An organic radical with 12 nuclei, in a field

An electron spin 1/2 has H = 30 Sᶻ + Σ A S·I (model values, MHz) with 6 × ¹³C (I = 1/2, A = 6) and 6 × ¹H (I = 1/2, A = −5). Bound the lowest energy E at M = Sᶻ + Σ Iᶻ = −7/2, −1/2 and 7/2.

Bounds are rounded outwards (lower ones down, upper ones up), and the pieces' minima and the coefficients in Hψ/ψ are rounded down. Gains and percentages come from the printed bounds.

A star of bonds has no sign problem, so by Perron–Frobenius each group's total spin K is maximal in the lowest state, K = (3, 3). Give each a piece A S·K + βSᶻ − μm, with m = Sᶻ + Kᶻ. These sum to H − μM if Σβ = 30 + μ, and then E ≥ μM + the sum of their minima. Their lower Breit–Rabi levels are −A/4 − μm − ½√(A²(K+½)² + 2Aβm + β²), or AK/2 ± β/2 − μm in the stretched states m = ±(K+½). With μ = 0, β = (30, 0) gives E ≥ −25.170 − 7.500 = −32.67 at every M.

Barta's bound is E ≥ min Hψ/ψ for any ψ > 0, with the off-diagonal elements made negative. View a group as 2K qubits with n up, and take ψ = Π zⁿ. To the diagonal energy, flip-flops add −Σ|A|z(2K − n)/2 with the electron up, and −Σ|A|n/(2z) with it down.

M = −7/2. The basis state Sᶻ = −1/2, Kᶻ = (0, −3) gives E ≤ −(30 + 5×3)/2 = −22.5. With μ = −3 the minima are:
  A = 6, β = 38, at m = −1/2: −1.5 − 1.5 − ½√(21² − 228 + 38²) ≥ −23.354
  A = −5, β = −11, at m = −7/2 (stretched): −7.5 + 5.5 − 10.5 ≥ −12.500
So E ≥ −23.354 − 12.500 + 10.5 = −25.354. With z = (1.8, 0.35), Hψ/ψ is at least:
  electron up, Σn = 2: −24.15 + 8.4n₁ − 1.625n₂, least at (0, 2): −27.4
  electron down, Σn = 3: −13.5 − 4.667n₁ − 4.643n₂, least at (3, 0): −27.501
So E ≥ −27.501 by Barta. Diagonalizing 7 states certifies [−25.3249, −25.3248], with ⟨Kᶻ⟩ ≈ (−0.15, −2.92).

M = −1/2. The basis state Sᶻ = −1/2, Kᶻ = (3, −3) gives E ≤ −(30 + 6×3 + 5×3)/2 = −31.5. With μ = −2.1 the minima are:
  A = 6, β = 36.8, at m = 5/2: −1.5 + 5.25 − ½√(21² + 1104 + 36.8²) ≥ −23.173
  A = −5, β = −8.9, at m = −7/2 (stretched): −7.5 + 4.45 − 7.35 ≥ −10.400
So E ≥ −23.173 − 10.400 + 1.05 = −32.523. With z = (2.21, 0.365), Hψ/ψ is at least:
  electron up, Σn = 5: −31.755 + 9.63n₁ − 1.588n₂, least at (0, 5): −39.695
  electron down, Σn = 6: −13.5 − 4.358n₁ − 4.35n₂, least at (6, 0): −39.648
So E ≥ −39.695 by Barta. Diagonalizing 13 states certifies [−32.51867, −32.51866], with ⟨Kᶻ⟩ ≈ (2.95, −2.97).

M = 7/2. The basis state Sᶻ = −1/2, Kᶻ = (3, 1) gives E ≤ −(30 + 6×3 − 5×1)/2 = −21.5. With μ = 2.4 the minima are:
  A = 6, β = 5.4, at m = 5/2: −1.5 − 6 − ½√(21² + 162 + 5.4²) ≥ −20.072
  A = −5, β = 27, at m = 1/2: 1.25 − 1.2 − ½√(17.5² − 135 + 27²) ≥ −14.953
So E ≥ −20.072 − 14.953 + 8.4 = −26.625. With z = (3.9, 6.88), Hψ/ψ is at least:
  electron up, Σn = 9: −159.9 + 14.7n₁ + 14.7n₂, least at (6, 3): −27.6
  electron down, Σn = 10: −13.5 − 3.77n₁ + 2.136n₂, least at (6, 4): −27.576
So E ≥ −27.6 by Barta. Diagonalizing 7 states certifies [−24.6839, −24.6838], with ⟨Kᶻ⟩ ≈ (2.87, 1.06).

Each bound's distance from the upper end of E's enclosure, relative to that end's gain below the basis state. The last two bounds optimize a log ψ that is quadratic in the n's:
M | gain | pieces | Barta | quadratic, lower | quadratic, upper
−7/2 | 2.8248 | 1.0% | 77% | −25.3251 (0.011%) | −25.3248 (<0.01%)
−1/2 | 1.01866 | 0.43% | 704% | −32.51950 (0.082%) | −32.51847 (0.019%)
7/2 | 3.1838 | 61% | 92% | −24.93 (7.7%) | −24.6787 (0.16%)